Umbrella motion of bromodichloroamine

Let x measure the pyramidal distortion at N in bromodichloroamine (SMILES ClN(Cl)Br), as mass-weighted distance from planarity along a relaxed path, in units of 2.6 √u Å. In cm⁻¹, on the whole line,

H = −2.49 d²/dx² + V, V = −12703x² + 6058x⁴.

V was fitted to MP2/def2-TZVPP energies for |x| ≤ 1.3 (rms error 300 cm⁻¹); the rounded numbers define H. Bound the lowest even and odd levels, E₀ and E₁, and their difference δ. All claims are about this model, not about experiment.

Bounds, including derived ones and any figure marked "at most", are rounded outwards (lower ones down, upper ones up). Ratios and the percentage come from the printed numbers.

V has minima of −6659.2 at x = ±1.024, with harmonic quantum 503.0. A tangent to V as a function of x² is an oscillator that lies under it:

V ≈ −6659.8 + 0.56542x² + 6058(x² − 1.048495)².

Dropping the last term gives E₀ ≥ −6659, from −6659.8 + √(2.49·0.56542). That falls short of the best upper bound below by 99.9% of the zero-point energy, 250.3. The tangent at x² = 1.0489 gives E₁ ≥ −6654, from −6665.0 + 3√(2.49·5.4724).

Bazley and Fox keep part of what was dropped: R² ≥ RPR for any projector P. For that take

V = −19627.92 + 9105.8x² + 6058(x² − 1.8)².

Its oscillator has states |n⟩ at −19627.92 + 150.577(2n + 1), and R = x² − 1.8 has ⟨n|R|n⟩ = 0.008268(2n + 1) − 1.8 and ⟨n + 2|R|n⟩ = 0.008268√((n + 1)(n + 2)). The rest of V is 6058R². With P on the first N states of a given parity, only finitely many levels move. For N = 1, R|0⟩ = −1.792|0⟩ + 0.01169|2⟩, so the even block is

[−29.3, −126.9; −126.9, −18874.2],

with lowest eigenvalue at least −18876; the first unmoved even level is −18270. The smaller of the two bounds E₀, and is still below the tangent bound. Upper ends in the table are Ritz values in the same N + 1 states.

The width, and δ, are taken from the bounds on E₀ and E₁ before rounding.

N | E₀ | width of E₀ | δ | time
1 | [−18876, −337] | 19000 | ≤ 19000 | 10 ms
14 | [−11065, −5752] | 5300 | ≤ 5300 | 20 ms
28 | [−6408.902727, −6408.902695] | 3.1×10⁻⁵ | ≤ 3.0×10⁻⁵ | 50 ms
42 | [−6408.902698, −6408.902697] | 5.3×10⁻¹⁶ | ≤ 5.0×10⁻¹⁶ | 80 ms
56 | [−6408.902698, −6408.902697] | 2.2×10⁻²⁷ | ≤ 4.8×10⁻²⁷ | 100 ms
70 | [−6408.902698, −6408.902697] | 2.0×10⁻³⁵ | [2.50499×10⁻²⁷, 2.50500×10⁻²⁷] | 200 ms

The two brackets separate at N = 70. At N = 28 the lower bound on E₀ is off by at most 3.0×10⁻⁵ and the upper one by at most 3.0×10⁻⁶. The last row also gives E₂ in [−5913.1694, −5913.1693] and E₃ in [−5913.1694, −5913.1693]. Since E₀ < V(0) = 0, the ground state of bromodichloroamine dips at planarity; the higher eigenvalues of the last row's matrices show that exactly 32 levels lie below the barrier. The splitting is 7.5097×10⁻¹⁷ to 7.5099×10⁻¹⁷ Hz. The semiclassical estimate 503.0·exp(−66.377)/√(eπ) = 2.56×10⁻²⁷, with the barrier integral at the harmonic level, is 1.02 times δ.

With the same V and other masses, and R chosen afresh for each:

change | kinetic coefficient | N | E₀ | δ | lower end/2.50499×10⁻²⁷
half the mass | 4.98 | 54 | [−6305.94, −6305.93] | [2.8334×10⁻¹⁸, 2.8335×10⁻¹⁸] | 1.13×10⁹
a quarter of the mass | 9.96 | 40 | [−6161.05, −6161.04] | [7.4857×10⁻¹², 7.4858×10⁻¹²] | 2.99×10¹⁵

Gaps and ratios use the printed bounds unless stated. Intermediate decimals and uncertified values are each rounded from full precision. The final bounds are the row N = 70, and the worked block is the row N = 1.